A one-dimensional cluster A₂B₂ with contact forces

The real line holds two bosons A of mass 5 and two bosons B of mass 3. H = Σpᵢ²/2mᵢ + Σgᵢⱼδ(xᵢ − xⱼ) over six pairs (ħ = 1), where g(AA) = −3, g(AB) = −1 and g(BB) = −2. Is A₂B₂ stable, and where is the bottom E of its spectrum?

Decimal bounds, including those on the margin of stability, are rounded outwards (lower ones down, upper ones up). Percentages come from the printed bounds.

A pair of reduced mass μ has the cusp exp(−κ|x|), with κ = −μg: κ(AA) = 3 × 5/2 = 15/2, κ(AB) = 1 × 15/8 = 15/8 and κ(BB) = 2 × 3/2 = 3. So A₂ is bound at −½ × 15/2 × 3 = −45/4, AB is bound at −½ × 15/8 × 1 = −15/16 and B₂ is bound at −½ × 3 × 2 = −3.

Hall–Post: the internal kinetic energy is the sum of the pairs' relative ones with weights (mᵢ + mⱼ)/16, and each weight divides that pair's energy. That gives E ≥ −(45/4)/(5/8) − 4 × (15/16)/(1/2) − 3/(3/8) = −67/2 = −33.5000.

Barta: E is at least the least Hψ/ψ of any positive ψ. The product ψ of the six cusps cancels every δ, and decays in each gap at the rate a = Σκ of the pairs spanning it. With vᵢ = −∂ᵢ ln ψ/mᵢ, the four orderings up to reflection have
ordering | a | v | Hψ/ψ = −Σ½mv² | probability
AABB | 45/4, 15/2, 27/4 | −9/4, 3/4, 1/4, 9/4 | −405/32 − 45/32 − 3/32 − 243/32 = −87/4 | 57/121
ABAB | 45/4, 57/4, 27/4 | −9/4, −1, 3/2, 9/4 | −405/32 − 3/2 − 45/8 − 243/32 = −219/8 | 30/121
ABBA | 45/4, 57/4, 45/4 | −9/4, −1, 1, 9/4 | −405/32 − 3/2 − 3/2 − 405/32 = −453/16 | 9/121
BAAB | 27/4, 57/4, 27/4 | −9/4, −3/2, 3/2, 9/4 | −243/32 − 45/8 − 45/8 − 243/32 = −423/16 | 25/121
The least value, in ABBA, proves E ≥ −453/16 = −28.3125. The probabilities go as 1/Πa, halved for ABBA and BAAB with no separate mirror image, and averaging gives E ≤ −11907/484 ≤ −24.6012.

The v need not be a gradient. Squaring ∂ᵢ + mᵢvᵢ proves E ≥ −max Σ½mv² whenever the separation speeds of two neighbours, before and after their exchange, add up to at least −2g: 6 for AA, 2 for AB and 4 for BB. The optimum rounds to this, with v reversed and negated in mirror images.
ordering | v | Σ½mv²
AABB | −2.39, 0.61, 0.48, 2.48 | 24.7817
ABAB | −2.18, −0.8, 1.33, 2.24 | 24.78965
ABBA | −2.09, −1, 1, 2.09 | 24.8405
BAAB | −2.12, −1.5, 1.5, 2.12 | 24.7332
In AABB, for instance, AA has 2 × 3 = 6, AB has −0.13 + 2.13 = 2 with ABAB and BB has 2 × 2 = 4. Hence E ≥ −24.8405.

For an upper bound, let the rate in a gap depend freely on the two groups that it separates: a = 11.4 for A–AB₂, 6.9 for B–A₂B, 8.3 for A₂–B₂ and 14 for AB–AB.
ordering | probability | v | Σ½mv² | contacts Σga
AABB | 0.4421 | −2.28, 0.62, 7/15, 2.3 | 22.22 | −34.2 − 8.3 − 13.8 = −56.3
ABAB | 0.2621 | −2.28, −13/15, 1.42, 2.3 | 27.10 | −11.4 − 14 − 6.9 = −32.3
ABBA | 0.0793 | −2.28, −13/15, 13/15, 2.28 | 28.25 | −11.4 − 28 − 11.4 = −50.8
BAAB | 0.2165 | −2.3, −1.42, 1.42, 2.3 | 25.95 | −6.9 − 42 − 6.9 = −55.8
The unrounded entries give E ≤ −24.6813, and sums of 3, 8 and 24 such functions, with identical particles told apart and then symmetrized, give −24.6980, −24.7223 and −24.7302 (1.3 s).

Against E ≤ −24.7302, relative gaps are 35% for Hall–Post, 14% for Barta and 0.19% for the unrounded v, whose bound is −24.7777 (10 ms). Uncertified, the optimum's multipliers (and the trial state) give probability 0.408 (0.425) to AABB, 0.272 (0.264) to ABAB and 0.233 (0.227) to BAAB, the trial state's three likeliest orderings, while ⟨δ⟩ is 8.10 (8.08) for AA, 4.21 (4.21) for AB and 4.21 (4.18) for BB.

The same bound on the fragments gives thresholds of at least −14.8840 for B + A₂B, −57/4 for A₂ + B₂, at least −6.2865 for A + AB₂ and −15/8 for AB + AB. So A₂B₂ is stable, by at least 9.8462, or about 40% of |E|.